Quantum Max Cut on a Möbius ladder with 3 rungs

On 6 qubits, hᵢⱼ = (1 − SWAPᵢⱼ)/2 projects on a singlet. Bound the top eigenvalue λ of Σ hᵢⱼ over the 9 edges 1–2, 1–4, 1–6, 2–3, 2–5, 3–4, 3–6, 4–5, 5–6.

Bounds are rounded outwards (lower ones down, upper ones up). Percentages come from the printed bounds, and the share of λ that the matching achieves is rounded down.

Any state's score bounds λ from below. A maximum cut, {1,3,5} | {2,4,6}, takes every edge, and scores 9/2 as a product state. Singlets on the matching 1–6, 2–5, 3–4 leave 1/4 on the other edges, and score 3 + 6/4 = 4.5.

From above, a star of d edges has Σh ≤ (d+1)/2, so the positive parts of 2⟨h⟩ − 1 form a fractional matching. Its dual, yᵢ + yⱼ ≥ 1 with y = 1 on {2,4,6} (0 elsewhere), gives λ ≤ (9 + 3)/2 = 6.

Squares of Hermitian operators are nonnegative, and expand by h² = h and {hᵢⱼ, hᵢₖ} = (hᵢⱼ + hᵢₖ − hⱼₖ)/2. Images are under the 72 symmetries generated by (4 6), (1 2)(3 4)(5 6) and (1 4 3 2)(5 6).
  (2 − (h₁₂ + h₁₄ + h₁₆))² = 4 − 2(h₁₂ + h₁₄ + h₁₆) − 0.5(h₂₄ + h₂₆ + h₄₆), weight 1, 6 images
The weighted sum is ≥ 0, with constant 6×4 = 24. Dropping non-edges, each coefficient of −h should reach 4:
  9 edges like 1–2: 2×2 = 4
So λ ≤ 24/4 = 6.

An eigenstate of total spin 0 attains this, so λ = 6 exactly. At level k of a hierarchy, a semidefinite program finds the best sum of squares of degree-k polynomials in Paulis or swaps:
  Pauli level 1 (2 moments): λ ≤ 9.0001, 50% off
  swap level 1 (5 moments): λ ≤ 6.00001, <0.001% off

Total spin 3 scores 0. For each lower total spin S, the top eigenvalue, and its bound from swap level 1 with ⟨hS²⟩ = S(S+1)⟨h⟩ imposed:
  S = 2, irrep [5,1], dimension 6 − 1 = 5: 3; bound 3.001
  S = 1, irrep [4,2], dimension 15 − 6 = 9: 5; bound 5.001
  S = 0, irrep [3,3], dimension 20 − 15 = 5: 6; bound 6.001
Only S = 0 has a bound reaching λ.

By the printed squares alone, the matching achieves 4.5/6 ≥ 75.0% of λ.